Choosing N-representability conditions beyond P, Q and G: 8 electrons in 7 orbitals of trimethylamine with its C1–N, N–C3 and N–C4 bonds stretched to 3.15 Å

Trimethylamine (C₃H₉N, SMILES CN(C)C, with its heavy atoms numbered from the left), with its C1–N, N–C3 and N–C4 bonds stretched from 1.45 to 3.15 Å. We keep 8 electrons in 7 atom-centred combinations of RHF/6-31G orbitals, and freeze the other 26. They are 1 = s(N), 2 = p(N), 3 = sp(C1), 4 = pz(N), 5 = sp(C3), 6 = p(N→C4), 7 = sp(C4→N).

H = Σ h_pq E_pq + ½ Σ (pq|rs)(E_pq E_rs − δ_qr E_ps), where E_pq = a_p†a_q + b_p†b_q, and a and b annihilate up and down electrons. Our bounds are for this finite model, defined by these rounded integrals, with h_pq = h_qp, (pq|rs) = (qp|rs) = (rs|pq) and all others zero. Repulsion integrals under 3 were replaced by their mean field. All energies are in millihartree.
h11 = −3950, h22 = −3444, h33 = −1560, h44 = −3424, h55 = −1560, h66 = −3430, h77 = −1571, h12 = −21, h13 = −17, h15 = −17, h16 = −4, h17 = −17, h23 = −10, h25 = −10, h26 = −4, h27 = −10, h34 = −48, h35 = 1, h36 = −30, h37 = 3, h45 = 48, h56 = −30, h57 = 3, h67 = 51
(11|11) = 688, (11|22) = 664, (11|33) = 190, (11|44) = 657, (11|55) = 190, (11|66) = 657, (11|77) = 191, (22|22) = 691, (22|33) = 188, (22|44) = 615, (22|55) = 188, (22|66) = 615, (22|77) = 189, (33|33) = 565, (33|44) = 196, (33|55) = 114, (33|66) = 189, (33|77) = 115, (44|44) = 676, (44|55) = 196, (44|66) = 609, (44|77) = 186, (55|55) = 565, (55|66) = 189, (55|77) = 115, (66|66) = 677, (66|77) = 201, (77|77) = 571
(12|12) = 136, (14|14) = 134, (16|16) = 134, (24|24) = 34, (26|26) = 34, (34|34) = 3, (45|45) = 3, (46|46) = 34, (67|67) = 3
(11|34) = 18, (11|36) = 10, (11|45) = −18, (11|56) = 10, (11|67) = −20, (22|34) = 16, (22|36) = 9, (22|45) = −16, (22|56) = 9, (22|67) = −18, (33|12) = 9, (33|13) = −4, (33|14) = −23, (33|16) = −13, (33|24) = −4, (33|34) = 11, (33|35) = 6, (33|36) = 6, (33|37) = 6, (33|46) = 6, (44|34) = 18, (44|36) = 9, (44|45) = −18, (44|56) = 9, (44|67) = −18, (55|12) = 9, (55|14) = 23, (55|15) = −4, (55|16) = −13, (55|24) = 4, (55|35) = 6, (55|45) = −11, (55|46) = −6, (55|56) = 6, (55|57) = 6, (66|34) = 16, (66|36) = 10, (66|37) = −3, (66|45) = −16, (66|56) = 10, (66|57) = −3, (66|67) = −20, (77|12) = 8, (77|16) = 27, (77|17) = −4, (77|26) = 4, (77|37) = 6, (77|57) = 6, (77|67) = −11
(13|14) = 5, (13|16) = 3, (14|15) = −5, (15|16) = 3, (16|17) = −6

How cheaply can we bound the energy E of the lowest singlet to within 0.3? The variational 2-RDM (two-electron reduced density matrix) lower bound, or bootstrap, is a semidefinite program. Its unknowns are the one- and two-body moments (expectation values), and it minimizes ⟨H⟩ under conditions that the true state meets. The moments that it finds, the minimizer, need not be those of any state. They can be taken real, and averaged over spin rotations. We start with the sum rules ⟨N⟩ = 8, ⟨E_pq N⟩ = 8⟨E_pq⟩ and ⟨S²⟩ = 0, and with ⟨O†O⟩ ≥ 0 for every O that removes two electrons (the P condition), adds two (Q) or moves one (G). At each step we try further conditions, going on to larger ones, up to a limit, if none gains much. We shortlist them by their results, and from that list keep the cheapest that meets the target, or else the cheapest that gains at least half as much as the best.

For orbital 1, say, α1 = a1†a1, β1 = b1†b1, α1′ = 1 − α1, n1 = E11, q1 = n1 − 1, S1 is its spin, and s1 projects on single occupation. A configuration lists the number of electrons in each orbital. The upper bound comes from a trial state, here the lowest singlet eigenvector, at −13725.708. Its main configurations, with their weights rounded down, are 2111111 93.6%, 2111120 1.2%, 2112011 0.87%, 2102111 0.87%, 2111102 0.51%, 2120111 0.40%. Numbers are computed in floating point unless they are called proved. Proved bounds are rounded outwards. Unproved energies and gains can be off by 1 in their last digit, as we round them so that they add up. Working uses the printed numbers, an expectation value given without working uses the unrounded moments, and a 0 may be a small number rounded.

Step 1. P, Q and G give −13733.533, which leaves a gap of 7.825. We show a few of the moments, rounded, in units of 10⁻⁴. We mostly pick ones that differ a lot from the trial state's, or that a test below depends on.
moment | meaning | trial state | minimizer
S2·S7 | spin correlation of p(N) and sp(C4→N) | −4070 | −3299
S3·S6 | spin correlation of sp(C1) and p(N→C4) | −3882 | −3527
S6·S7 | spin correlation of p(N→C4) and sp(C4→N) | −4269 | −4774
E43 | an electron from sp(C1) to pz(N) | −1902 | −2103
E76 | an electron from p(N→C4) to sp(C4→N) | 2195 | 2489
E32E43 | electrons from p(N) to sp(C1) and from sp(C1) to pz(N) | −683 | −2575
E34E63 | electrons from pz(N) to sp(C1) and from sp(C1) to p(N→C4) | 825 | 4116
Against the trial state, the minimizer changes the terms of H that move no electrons by +7.47. Among the others, it saves most on moving an electron from p(N→C4) to sp(C4→N) (−3.44), then an electron from sp(C1) to pz(N) (−2.42), then an electron from pz(N) to sp(C3) (−2.42).

Erdahl's T1 condition is ⟨O†O + OO†⟩ ≥ 0 for any sum O of products of three annihilators. The three-body terms cancel. T2 is like T1, but for products of a creator followed by two annihilators. The negative eigenvalues of the whole T1 matrix, over spin orbitals, add up to −23450 in those units, with most weight on products of the orbitals 356 (6%), 367 (6%), 567 (6%) and 345 (6%). Those of T2 add up to −121637, led by 6†47 (2%), 4†67 (2%), 3†23 (2%) and 5†25 (2%).

To find the numbered tests, we scan thousands of simple inequalities at the minimizer, and pick a few that it breaks, favouring short ones with a large estimated gain.

(1) This tests the amplitude for moving an electron from pz(N) to p(N→C4) with the T1 operators u = a3a4b4, v = a2a3b4 and w = b3a4a6, writing (u,v) for ⟨u†v + vu†⟩.
(u,u) = ⟨α3α4β4 + α3′α4′β4′⟩ = ⟨1 − α3 − α4 − β4 + α3α4 + α3β4 + α4β4⟩ = 10000 − 4980 − 5023 − 5023 + 1131 + 3796 + 223 = 124
(v,v) = ⟨α2α3β4 + α2′α3′β4′⟩ = ⟨1 − α2 − α3 − β4 + α2α3 + α2β4 + α3β4⟩ = 10000 − 5026 − 4980 − 5023 + 1026 + 1733 + 3796 = 1526
(w,w) = ⟨β3α4α6 + β3′α4′α6′⟩ = ⟨1 − β3 − α4 − α6 + β3α4 + β3α6 + α4α6⟩ = 10000 − 4980 − 5023 − 5036 + 3796 + 3676 + 3275 = 5708
(u,v) = ⟨a4†a2 − a4†a2α3 − a4†a2β4⟩ = 0 − 438 − 0 = −438
(u,w) = ⟨−a6†b3†b4a3⟩ = −1358
(v,w) = 0
For O = 6u + v + w, (O,O) = 36(124) + 1526 + 5708 + 12(−438) + 12(−1358) + 2(0) = −9854, which is impossible. The trial state gives 6222. Mixing in 9854/16076 ≈ 61% of the trial state would repair it, so alone it can close at most that much of the gap.

Braces limit O to some orbitals. Three sets in braces give the orbitals for each of O's three factors. Doublet or quartet limits O to that spin. We can ask that a few orbitals have a positive reduced density matrix, with only the electron numbers and spins that the other orbitals can complete. Its higher moments are new unknowns, shared with any other condition on those orbitals.
A condition's cost is its number of Lagrange multipliers: one for an equation or inequality, and r(r + 1)/2 for each spin block with r rows, which makes 3724 for P, Q and G. Its least eigenvalue is that of its matrix at the current minimizer, in the moments' units, with a row for each distinct product of operators. Its gain is the rise in the bound when we add it and solve again. A density matrix has a row for each allowed state. Higher moments are chosen to make the least eigenvalue as large as possible, even where kept conditions share them.
To search for good orbitals for a type of condition, we estimate the gains of many choices, solve with up to three of the most promising, and list the best. Other candidates may just take the orbitals of a numbered test. In all we solve with 16 conditions, and list 7.
condition | cost | least eigenvalue | gain
(1) alone | 1 | – | 0.409
T1 on {3}{2,4}{4,6} | 34 | −535 | 0.703
density matrix of {2,6,7} | 105 | −86 | 0.588
T1 on {2,3,4,6} | 220 | −761 | 1.177
T2 on {3,5,7}†{2,4,6}{2,4,6} | 423 | −725 | 2.064
T1 on {2,4,6}{3,4,6}{2,4,5,6} | 551 | −839 | 2.411
doublet T1 on {2,4,6}{2,4,6}{3,5,6,7} | 561 | −916 | 3.251
We keep T2 on {3,5,7}†{2,4,6}{2,4,6}, and the gap falls to 5.761.

Step 2.
moment | meaning | trial state | minimizer
S4·S7 | spin correlation of pz(N) and sp(C4→N) | −3756 | −3306
S6·S7 | spin correlation of p(N→C4) and sp(C4→N) | −4269 | −4502
E76 | an electron from p(N→C4) to sp(C4→N) | 2195 | 2487
E43q5 | an electron from sp(C1) to pz(N), times excess electrons in sp(C3) | 14 | 227
E54n5 | an electron from pz(N) to sp(C3), times electrons in sp(C3) | 772 | 1018

The negative eigenvalues of T1 add up to −6831, led by 345 (4%), 356 (3%), 246 (3%) and 367 (3%). Those of T2 add up to −29359, led by 4†35 (2%), 3†45 (1%), 5†34 (1%) and 6†37 (1%).

(2) This tests the amplitude for moving an electron from sp(C1) to pz(N) with the T1 operators u = a3a5b5, v = a4a5b5 and w = a4b4a5.
(u,u) = ⟨α3α5β5 + α3′α5′β5′⟩ = ⟨1 − α3 − α5 − β5 + α3α5 + α3β5 + α5β5⟩ = 120
(v,v) = ⟨α4α5β5 + α4′α5′β5′⟩ = ⟨1 − α4 − α5 − β5 + α4α5 + α4β5 + α5β5⟩ = 48
(w,w) = ⟨α4β4α5 + α4′β4′α5′⟩ = ⟨1 − α4 − β4 − α5 + α4β4 + α4α5 + β4α5⟩ = 119
(u,v) = ⟨−a4†a3 + a4†a3α5 + a4†a3β5⟩ = 113
(u,w) = ⟨−a3†b5†b4a4⟩ = 83
(v,w) = ⟨b5†b4 − b5†b4α4 − b5†b4α5⟩ = −26
For O = 2u − 2v − w, (O,O) = 4(120) + 4(48) + 119 − 8(113) − 4(83) + 4(−26) = −549, which is impossible. The trial state gives 277.

We solve with 17 conditions, and list 7.
condition | cost | least eigenvalue | gain
T1 on {3,4,5} | 37 | −83 | 0.157
density matrix of {3,4,5} | 105 | −10 | 0.417
T2 on {6,7}†{3,5}{3,4,5} | 157 | −88 | 0.139
T1 on {3,4,5,6} | 220 | −161 | 0.418
T1 on {2,5}{3,4,5}{2,3,4,6} | 480 | −191 | 0.904
doublet T1 on {3,5}{2,3,4,6}{2,4,5,6} | 528 | −209 | 1.090
doublet T1 on {2,4,6}{2,4,6}{3,5,6,7} | 561 | −203 | 1.228
We keep T1 on {2,5}{3,4,5}{2,3,4,6}, and the gap falls to 4.857.

Step 3.
moment | meaning | trial state | minimizer
S3·S6 | spin correlation of sp(C1) and p(N→C4) | −3882 | −3511
S6·S7 | spin correlation of p(N→C4) and sp(C4→N) | −4269 | −4672
E76 | an electron from p(N→C4) to sp(C4→N) | 2195 | 2570
E63q7 | an electron from sp(C1) to p(N→C4), times excess electrons in sp(C4→N) | 6 | 130
E76n7 | an electron from p(N→C4) to sp(C4→N), times electrons in sp(C4→N) | 870 | 1162

The negative eigenvalues of T1 add up to −5425, led by 367 (4%), 477 (4%), 467 (3%) and 567 (3%). Those of T2 add up to −24639, led by 6†47 (2%), 7†26 (2%), 7†56 (2%) and 7†36 (2%).

(3) This tests the amplitude for moving an electron from p(N→C4) to sp(C4→N) with the T1 operators u = a6a7b7, v = a3a7b7, w = a5a7b7 and x = a6b6a7.
(u,u) = ⟨α6α7β7 + α6′α7′β7′⟩ = ⟨1 − α6 − α7 − β7 + α6α7 + α6β7 + α7β7⟩ = 20
(v,v) = ⟨α3α7β7 + α3′α7′β7′⟩ = ⟨1 − α3 − α7 − β7 + α3α7 + α3β7 + α7β7⟩ = 129
(w,w) = ⟨α5α7β7 + α5′α7′β7′⟩ = ⟨1 − α5 − α7 − β7 + α5α7 + α5β7 + α7β7⟩ = 128
(x,x) = ⟨α6β6α7 + α6′β6′α7′⟩ = ⟨1 − α6 − β6 − α7 + α6β6 + α6α7 + β6α7⟩ = 87
(u,v) = ⟨−a6†a3 + a6†a3α7 + a6†a3β7⟩ = 65
(u,w) = ⟨−a6†a5 + a6†a5α7 + a6†a5β7⟩ = 56
(u,x) = ⟨b7†b6 − b7†b6α6 − b7†b6α7⟩ = −85
(v,w) = ⟨−a5†a3 + a5†a3α7 + a5†a3β7⟩ = 9
(v,x) = ⟨−a3†b7†b6a6⟩ = 46
(w,x) = ⟨−a5†b7†b6a6⟩ = 44
For O = 2u − v − w + x, (O,O) = 4(20) + 129 + 128 + 87 − 4(65) − 4(56) + 4(−85) + 2(9) − 2(46) − 2(44) = −562, which is impossible. The trial state gives 143.

We solve with 23 conditions, and list 11.
condition | cost | least eigenvalue | gain
density matrix of {3,6,7} | 105 | −8.3 | 0.187
T2 on {3,4,5}†{7}{2,6,7} | 141 | −147 | 0.363
T1 on {7}{5,6,7}{3,4,5,6} | 151 | −110 | 0.293
T1 on {3,4,6,7} | 220 | −154 | 0.399
T1 on {3,5,6,7} | 220 | −114 | 0.241
density matrices of {2,6,7}, {3,4,5}, {3,6,7} and {5,6,7} | 420 | −15 | 0.757
doublet T1 on {6,7}{2,6,7}{3,4,5,6} | 435 | −217 | 1.050
doublet T1 on {2,4,6}{2,4,6}{3,5,6,7} | 561 | −183 | 0.759
T1 on {3,4,5,6,7} | 875 | −244 | 1.263
T1 on {6,7}{3,4,5,6}{2,3,4,5,7} | 1264 | −273 | 1.798
T2 on {3,4,5,7}†{4,6}{2,4,5,6} | 1386 | −220 | 0.690
We keep doublet T1 on {6,7}{2,6,7}{3,4,5,6}, and the gap falls to 3.807.

Step 4.
moment | meaning | trial state | minimizer
q2q6 | excess electrons in p(N) times excess electrons in p(N→C4) | −16 | −57
S3·S6 | spin correlation of sp(C1) and p(N→C4) | −3882 | −3688
S4·S7 | spin correlation of pz(N) and sp(C4→N) | −3756 | −3552
E76 | an electron from p(N→C4) to sp(C4→N) | 2195 | 2465
E76q2 | an electron from p(N→C4) to sp(C4→N), times excess electrons in p(N) | 13 | 350
Against the trial state, the minimizer changes the terms of H that move no electrons by +8.53. Among the others, it saves most on moving an electron from p(N→C4) to sp(C4→N) (−2.94), then an electron from pz(N) to sp(C3) (−1.87), then an electron from sp(C1) to pz(N) (−1.70).

The negative eigenvalues of T1 add up to −2942, led by 227 (6%), 226 (4%), 347 (4%) and 334 (3%). Those of T2 add up to −13342, led by 7†36 (2%), 7†56 (1%), 6†37 (1%) and 3†37 (1%).

(4) This tests the amplitude for moving an electron from p(N→C4) to sp(C4→N) with the T1 operators u = a2b2a6 and v = a2b2a7.
(u,u) = ⟨α2β2α6 + α2′β2′α6′⟩ = ⟨1 − α2 − β2 − α6 + α2β2 + α2α6 + β2α6⟩ = 64
(v,v) = ⟨α2β2α7 + α2′β2′α7′⟩ = ⟨1 − α2 − β2 − α7 + α2β2 + α2α7 + β2α7⟩ = 81
(u,v) = ⟨−a7†a6 + a7†a6α2 + a7†a6β2⟩ = 175
For O = u − v, (O,O) = 64 + 81 − 2(175) = −205, which is impossible. The trial state gives 57.

We solve with 22 conditions, and list 10.
condition | cost | least eigenvalue | gain
(4) with any coefficients | 3 | −103 | 0.046
density matrix of {2,6,7} | 105 | −11 | 0.282
density matrix of {3,4,5} | 105 | −5.9 | 0.403
doublet T1 on {6,7}{2,3,7}{2,4,6,7} | 378 | −133 | 0.272
T1 on {2,3,4,5,6} | 875 | −90 | 0.565
T1 on {6,7}{3,4,5,6}{2,3,4,5,7} | 1264 | −112 | 0.748
T1 on {3,6}{2,4,5,6,7}{3,4,5,6,7} | 1312 | −138 | 0.728
T2 on {3,4,5,7}†{2,6}{2,3,4,6} | 1386 | −148 | 0.406
T1 on {2,3,4,5,6,7} | 2695 | −166 | 1.492
quartet T2 on {1,3,5,7}†{1,3,4,5,6,7}{2,3,4,5,6,7} | 3570 | −6.7 | 0.145
We keep T1 on {6,7}{3,4,5,6}{2,3,4,5,7}, and the gap falls to 3.059.

Step 5.
moment | meaning | trial state | minimizer
s2 | p(N) singly occupied | 9913 | 9819
s6 | p(N→C4) singly occupied | 9709 | 9601
S4·S7 | spin correlation of pz(N) and sp(C4→N) | −3756 | −3600
E54 | an electron from pz(N) to sp(C3) | 1902 | 2115
E76 | an electron from p(N→C4) to sp(C4→N) | 2195 | 2425

The negative eigenvalues of T1 add up to −979, led by 334 (6%), 344 (5%), 335 (4%) and 225 (3%). Those of T2 add up to −5923, led by 4†55 (2%), 5†44 (2%), 4†33 (1%) and 5†34 (1%).

We solve with 8 conditions, and list 5.
condition | cost | least eigenvalue | gain
density matrix of {3,4,5,7} | 902 | −1.4 | 0.574
T2 on {3,4,5,6} | 2380 | −52 | 0.168
T1 on {2,3,4,5,6,7} | 2695 | −70 | 0.744
T2 on {2,3,4,6}†{3,5,6,7}{2,3,5,6,7} | 5476 | −139 | 0.620
all of T1 | 6958 | −74 | 1.302
We keep T1 on {2,3,4,5,6,7}, and the gap falls to 2.315.

Step 6.
moment | meaning | trial state | minimizer
q2 | excess electrons in p(N) | 27 | 85
s2 | p(N) singly occupied | 9913 | 9820
S4·S7 | spin correlation of pz(N) and sp(C4→N) | −3756 | −3572
E43 | an electron from sp(C1) to pz(N) | −1902 | −2056
E76 | an electron from p(N→C4) to sp(C4→N) | 2195 | 2400

The negative eigenvalues of T1 add up to −247, led by 146 (6%), 345 (6%), 677 (5%) and 334 (5%). Those of T2 add up to −3441, led by 6†77 (2%), 7†66 (2%), 4†35 (2%) and 4†33 (2%).

T2′ extends T2 by letting each of its two squares add its own single annihilators, on any of the same orbitals, to O.
We solve with 10 conditions, and list 6.
condition | cost | least eigenvalue | gain
density matrix of {2,3,4,6} | 902 | −1.1 | 0.399
density matrices of {2,3,4,6} and {3,5,6,7} | 1804 | −1.1 | 0.664
T1 on {1,2,4,5,6,7} | 2695 | −11 | 0.168
T2 on {2,3,4,5,6,7}†{2,4,5,6}{2,4,5,6} | 5322 | −106 | 0.419
all of T1 | 6958 | −17 | 0.558
T2′ on {1,3,5,7}†{2,4,5,6}{1,2,3,4,6,7} | 17163 | −138 | 0.924
We keep the density matrices of {2,3,4,6} and {3,5,6,7}, and the gap falls to 1.651.

Step 7.
moment | meaning | trial state | minimizer
s2 | p(N) singly occupied | 9913 | 9857
s6 | p(N→C4) singly occupied | 9709 | 9639
q6q7 | excess electrons in p(N→C4) times excess electrons in sp(C4→N) | −184 | −206
E76 | an electron from p(N→C4) to sp(C4→N) | 2195 | 2329
E61E71 | electrons from s(N) to p(N→C4) and from s(N) to sp(C4→N) | 123 | 254
Against the trial state, the minimizer changes the terms of H that move no electrons by +4.47. Among the others, it saves most on moving an electron from p(N→C4) to sp(C4→N) (−1.07), then an electron from pz(N) to sp(C3) (−0.91), then an electron from sp(C1) to pz(N) (−0.67).

The negative eigenvalues of T1 add up to −204, led by 334 (7%), 677 (6%), 155 (6%) and 177 (6%). Those of T2 add up to −2175, led by 4†55 (2%), 5†44 (2%), 1†17 (2%) and 1†15 (2%).

(5) This tests the amplitude for moving an electron from p(N) to p(N→C4) with the T1 operators u = a6a7b7, v = a2a7b7, w = a1a7b7 and x = a1b1a7.
(u,u) = ⟨α6α7β7 + α6′α7′β7′⟩ = ⟨1 − α6 − α7 − β7 + α6α7 + α6β7 + α7β7⟩ = 16
(v,v) = ⟨α2α7β7 + α2′α7′β7′⟩ = ⟨1 − α2 − α7 − β7 + α2α7 + α2β7 + α7β7⟩ = 111
(w,w) = ⟨α1α7β7 + α1′α7′β7′⟩ = ⟨α1′ − α1′α7 − α1′β7 + α7β7⟩ = 75
(x,x) = ⟨α1β1α7 + α1′β1′α7′⟩ = ⟨α7 + α1′β1′ − α1′α7 − β1′α7⟩ = 4947
(u,v) = ⟨−a6†a2 + a6†a2α7 + a6†a2β7⟩ = −37
(u,w) = ⟨−a6†a1 + a6†a1α7 + a6†a1β7⟩ = −18
(u,x) = ⟨−a6†b7†b1a1⟩ = −127
(v,w) = ⟨−a2†a1 + a2†a1α7 + a2†a1β7⟩ = 1
(v,x) = ⟨−a2†b7†b1a1⟩ = −27
(w,x) = ⟨b7†b1α1′ − b7†b1α7⟩ = −102
For O = 20u + 6v + 5w + x, (O,O) = 400(16) + 36(111) + 25(75) + 4947 + 240(−37) + 200(−18) + 40(−127) + 60(1) + 12(−27) + 10(−102) = −1626, which is impossible. The trial state gives 2885.

condition | cost | least eigenvalue | gain
T1 on {7}{1,7}{1,2,6} | 39 | −6.4 | 0.072
T1 on {1,2,6,7} | 220 | −7.8 | 0.081
doublet T1 | 6328 | −12 | 0.470
all of T1 | 6958 | −12 | 0.470
T2′ on {1,3,5,7}†{2,4,5,6}{1,2,3,4,6,7} | 17163 | −92 | 0.540
T2 on {2,4,5,6,7}†{2,3,4,5,6,7}{2,3,4,5,6,7} | 19140 | −71 | 0.413
T2′ on {2,3,4,5,6,7} | 30201 | −148 | 0.657
T2 on {1,2,3,4,5,6,7}†{1,2,3,4}{1,2,3,4,5,6,7} | 47341 | −83 | 0.884
We keep doublet T1, and the gap falls to 1.181.

Step 8.
moment | meaning | trial state | minimizer
s2 | p(N) singly occupied | 9913 | 9862
s6 | p(N→C4) singly occupied | 9709 | 9654
S2·S7 | spin correlation of p(N) and sp(C4→N) | −4070 | −3992
E54 | an electron from pz(N) to sp(C3) | 1902 | 1979
E76 | an electron from p(N→C4) to sp(C4→N) | 2195 | 2293

The negative eigenvalues of T2 add up to −1255, led by 4†55 (3%), 5†44 (3%), 6†77 (2%) and 4†35 (2%).

condition | cost | least eigenvalue | gain
T2 on {2,3,4,5,6,7}†{2,4,5,6,7}{2,4,5,6,7} | 13155 | −55 | 0.206
T2 on {1,2,3,4,5,6,7}†{1,2,3,4}{1,2,3,4,5,6,7} | 47341 | −62 | 0.546
We keep T2 on {1,2,3,4,5,6,7}†{1,2,3,4}{1,2,3,4,5,6,7}, and the gap falls to 0.635.

We stop here, as the conditions have grown too costly.

These eight additions cost 60770, and fall short of the target. Leaving out each addition in turn would lose 0.000, 0.000, 0.000, 0.000, 0.000, 0.155, 0.132 and 0.546. For comparison, P, Q and G would leave 1.757 with all of T1 at a cost of 6958, or 0.436 with all of T2′ at a cost of 74781.

For the conditions that we kept, the Lagrange multipliers write H as a constant plus terms with nonnegative expectation values (a sum-of-squares certificate, too long to print). Rounding them and the trial state, checking in exact arithmetic and rounding the result outwards proves −13726.344 ≤ E ≤ −13725.708.
Evaluating the certificate in the trial state shows where the remaining gap is, rounded so as to add up: 0.015 in P, 0.051 in Q, 0.034 in G, 0.119 in the density matrices of {2,3,4,6} and {3,5,6,7}, 0.168 in doublet T1 and 0.248 in T2 on {1,2,3,4,5,6,7}†{1,2,3,4}{1,2,3,4,5,6,7}. The other conditions have under 0.001 each.